Building the Kantorovich potential of three electrons on 9 sites of a triangular lattice

A finite lattice model has three electrons, at most one per site. Along two unit vectors at 60°, the sites are A (1,0), B (1,1), C (2,1), D (0,2), E (1,2), F (2,2), G (0,3), H (1,3), J (0,4):

  A
   B C
  D E F
   G H
    J

The Coulomb pair energy 60/r is rounded to w = 60, 35, 30, 23, 20, 17 at squared distances r² = 1, 3, 4, 7, 9, 13. The mean occupations are ρ = A 0.5, B 0.3, C 0.5, D 0.1, E 0.2, F 0.4, G 0.5, H 0.4, J 0.1. A plan is a mixture of configurations (lists of occupied sites) with these means, and V is the least mean repulsion of any plan. No quantum state with these occupations has less.

The pair energies are
   B  C  D  E  F  G  H  J
A 60 35 35 30 23 23 20 17
B    60 60 60 35 35 30 23
C       35 60 60 30 35 23
D          60 30 60 35 30
E             60 60 60 35
F                35 60 30
G                   60 60
H                      60

Given any potential u on the sites, call a configuration's repulsion minus its sum of u its net energy. If c is the lowest of the 84 net energies, averaging gives V ≥ c + Σ u_i ρ_i. Start from the Hartree potential Σ_{j≠i} w_ij ρ_j, rounded: u = A 75, B 124, C 106, D 124, E 151, F 112, G 99, H 112, J 103. The lowest is BEJ, with c = 118 − 124 − 151 − 103 = −260, so V ≥ −260 + 319.7 = 59.7.

If every lowest configuration has at most k electrons in a set S, but ρ(S) > k, raising u on S by δ gains δ(ρ(S) − k), until a fuller configuration ties. Each step scans many sets for an S with a large gain. It lists the configurations that are lowest, then one that ties with them soonest and its present net energy. A site written twice counts double, and is raised by 2δ.
1. S = ABCG has ρ = 1.8 but gets 1 from BEJ. BCG has 3 there, at 125 − 124 − 106 − 99 = −204, so δ = 56/2 = 28. Now u = (103, 152, 134, 124, 151, 112, 127, 112, 103), c = −288, V ≥ 82.1.
2. S = ACEFH has ρ = 2 but gets 1 from BCG, BEJ. ACG has 2 there, at 88 − 103 − 134 − 127 = −276, so δ = 12. Now u = (115, 152, 146, 124, 163, 124, 127, 124, 103), c = −300, V ≥ 94.1.
3. S = ADFH has ρ = 1.4 but gets at most 1 from ACG, BCG, BEJ. ACH has 2 there, at 90 − 115 − 146 − 124 = −295, so δ = 5. Now u = (120, 152, 146, 129, 163, 129, 127, 129, 103), c = −305, V ≥ 96.1.
4. S = DEFGH has ρ = 1.6 but gets 1 from ACG, ACH. BFG has 2 there, at 105 − 152 − 129 − 127 = −303, so δ = 2. Now u = (120, 152, 146, 131, 165, 131, 129, 131, 103), c = −307, V ≥ 97.3.
5. S = CEFGHJ has ρ = 2.1 but gets 2 from ACG, ACH, BFG. CEJ has 3 there, at 118 − 146 − 165 − 103 = −296, so δ = 11. Now u = (120, 152, 157, 131, 176, 142, 140, 142, 114), c = −329, V ≥ 98.4.
6. S = D has ρ = 0.1 but gets none from ACG, ACH, BFG, CEJ. CDH has 1 there, at 105 − 157 − 131 − 142 = −325, so δ = 4. Now u = (120, 152, 157, 135, 176, 142, 140, 142, 114), c = −329, V ≥ 98.8.
7. S = ADEF has ρ = 1.2 but gets 1 from ACG, ACH, BFG, CDH, CEJ. ACE has 2 there, at 125 − 120 − 157 − 176 = −328, so δ = 1. Now u = (121, 152, 157, 136, 177, 143, 140, 142, 114), c = −330, V ≥ 99.
8. S = ACDEFFGGHHJJ has ρ = 4.1 but gets at most 4 from ACE, ACG, ACH, AEH, AEJ, BFG, CDH, CEJ. AFG has 5 there, at 81 − 121 − 143 − 140 = −323, so δ = 7. Now u = (128, 152, 164, 143, 184, 157, 154, 156, 128), c = −358, V ≥ 99.7.

The lowest configurations can now be mixed into ρ, and such a plan attains the bound:
probability | configuration | repulsion | sum of u
0.3 | BFG | 35 + 35 + 35 = 105 | 463
0.2 | ACH | 35 + 20 + 35 = 90 | 448
0.1 | ACG | 35 + 23 + 30 = 88 | 446
0.1 | AEH | 30 + 20 + 60 = 110 | 468
0.1 | AFG | 23 + 23 + 35 = 81 | 439
0.1 | CDH | 35 + 35 + 35 = 105 | 463
0.1 | CEJ | 60 + 23 + 35 = 118 | 476
Hence V = 0.3·105 + 0.2·90 + 0.1·88 + 0.1·110 + 0.1·81 + 0.1·105 + 0.1·118 = 99.7, which is 60.14 below the mean field, Σ_{i<j} w_ij ρ_i ρ_j = 159.84. Relative to that 60.14, the gap was 67% initially, 9.3% after step 2, 4.0% after step 4, 1.5% after step 6 and 1.2% after step 7.

Other starting points would have given:
trial potential | u, rounded | lowest | V ≥ | gap
zero | 0, 0, 0, 0, 0, 0, 0, 0, 0 | AFJ | 70 | 49%
the Fermi–Amaldi potential, 2/3 of Σ_{j≠i} w_ij ρ_j | 50, 83, 71, 83, 100, 74, 66, 75, 69 | BFJ | 75.2 | 41%
the potential of ρ less the one unit of charge nearest the site (its own first) | 50, 82, 76, 70, 103, 76, 69, 76, 49 | BFG | 93.4 | 10%